Band bottom of an orthorhombic array of quantum dots with space group Pnnm

A particle in the infinite continuum has H = −∇²/(4π²) + V. The cell is spanned by perpendicular vectors of lengths 1, 0.8 and 1.25. With centres in fractional coordinates, V = −15 in balls of radius 0.18 centred at (0.2, 0.2, 0.2), (0.2, 0.2, 0.8), (0.3, 0.7, 0.3), (0.3, 0.7, 0.7), (0.7, 0.3, 0.3), (0.7, 0.3, 0.7), (0.8, 0.8, 0.2) and (0.8, 0.8, 0.8); and V = 0 elsewhere. Bound its least energy E₀.

Bounds are rounded outwards (lower ones down, upper ones up), and each term in a sum's upper bound is rounded up. Percentage widths come from the printed numbers.

The balls fill f = 8×(4π/3)×0.18³ ≈ 0.195432 of the cell. So ⟨V⟩ ≈ −2.9315, its variance is σ² ≈ 35.379, and −15 ≤ E₀ ≤ −2.93. Wave vectors are listed in the reciprocal basis, so exp(2πi G·r) is periodic for integers G = (h, j, l), and |G|² = h² + 1.5625j² + 0.64l². The ground state is periodic, and every wave but the constant has kinetic energy t = |G|² ≥ 0.64. Temple's bound fails, since 0.64 − 15 doesn't exceed ⟨V⟩. Capping all those t at 0.64 lowers H to 0.64 + V minus 0.64 times the projector on the constant. So E is a lower bound if 0.64 + V − E is positive, with harmonic mean at least 0.64. At E = −14.49 that mean is 1/(0.195432/0.13 + 0.804568/15.13) ≈ 0.642.

The Fourier coefficients are V(G) = V f F S, where F = 3(sin x − x cos x)/x³ at x = 2π|G| × radius, and S is the mean of exp(−2πi G·r) over the centres. Let w sum |V(G)|² over a set of equivalent G, so that by Parseval the w total σ². Among the first shells, it vanishes for (0, 0, 1), (1, 0, 0) and (0, 1, 0). Off the constant, H ≥ t − 15, so by the Schur complement any E below −14.36 with Σ w/(t − 15 − E) ≤ ⟨V⟩ − E is a lower bound. Try E = −14.72, with F and w calculated from unrounded values:

G | count | t | x | F | S | w | w/(t − 0.28) ≤
(1, 0, 1) | 4 | 1.64 | 1.45 | 0.805 | 0.095 | 0.2033 | 0.150
(0, 1, 1) | 4 | 2.2025 | 1.68 | 0.745 | 0.095 | 0.1741 | 0.091
(0, 0, 2) | 2 | 2.56 | 1.81 | 0.709 | −0.809 | 5.6485 | 2.478
(1, 1, 0) | 4 | 2.5625 | 1.81 | 0.708 | 0.095 | 0.1573 | 0.069
(1, 1, 1) | 8 | 3.2025 | 2.02 | 0.646 | −0.280 | 2.2411 | 0.767

The remaining 26.955, or 76% of σ², has t ≥ 3.56 and adds at most 8.218. The total, 11.773, is under ⟨V⟩ − E ≥ 11.788, so E₀ ≥ −14.72, which is worse than −14.49.

In real space, cut out a ball of radius 0.215 around each dot, with a free (Neumann) wall, which can only lower the energy. These don't overlap, and H ≥ 0 between them. At E = −11.09 the radial solution sin(qr)/r has q ≈ 12.424, no node, and u′/u ≈ −15.31 at r = 0.18. The outer solution, with decay rate 20.924 and no slope at the wall, has the lower value −15.33 there. Joined, they make a positive u with Hu ≥ Eu, so E₀ ≥ −11.09, which is better than −14.49.

Now keep all waves below t = Λ, and write [g] for a function's matrix in them. Schur's bound subtracts ([V²] − [V]²)/(Λ − 15 − E) from [V]. Capping the kinetic energy at Λ replaces [V] by [1/(Λ + V − E)]⁻¹ − Λ + E, since a positive g is at least [1/g]⁻¹. Either way, E is a lower bound if t plus that matrix has no eigenvalue below E.

waves | Λ | Ritz (upper) | Schur | capped | width/(⟨V⟩ − E₀) | time
1 | 0.640 | −2.93 | −16.90 | −14.49 | 162% | 3 ms
15 | 2.56 | −5.05 | −17.07 | −13.09 | 113% | 4 ms
51 | 5.56 | −7.44 | −15.50 | −11.59 | 58% | 8 ms
143 | 10.9 | −9.67 | −12.53 | −10.65 | 14% | 30 ms
413 | 21.0 | −10.01 | −10.53 | −10.35 | 4.8% | 0.2 s
987 | 38.6 | −10.07 | −10.26 | −10.22 | 2.1% | 2.1 s

So −10.22 ≤ E₀ ≤ −10.07. The table's percentages take ⟨V⟩ − E₀ as 7.1385. From 143 waves on, the width falls about as Λ^−1.5. The Ritz state has kinetic energy 3.6, and 91% of its weight in the balls, which fill 20%.

Second-order perturbation theory has Σw/t ≈ 0.1240 + 0.0790 + 2.2064 + 0.0614 + 0.6998, plus at most 7.572. Its energy, in [−13.68, −6.10], isn't placed on either side of E₀ by these bounds.

At other strengths:

V scaled by | ⟨V⟩ | capped, one wave | E₀ from 413 waves
−1 | 2.93 | 0.12 | [0.810, 0.886]
0.25 | −0.73 | −3.26 | [−1.290, −1.249]
1 | −2.93 | −14.49 | [−10.35, −10.01]
4 | −11.73 | −59.49 | [−54.5, −53.4]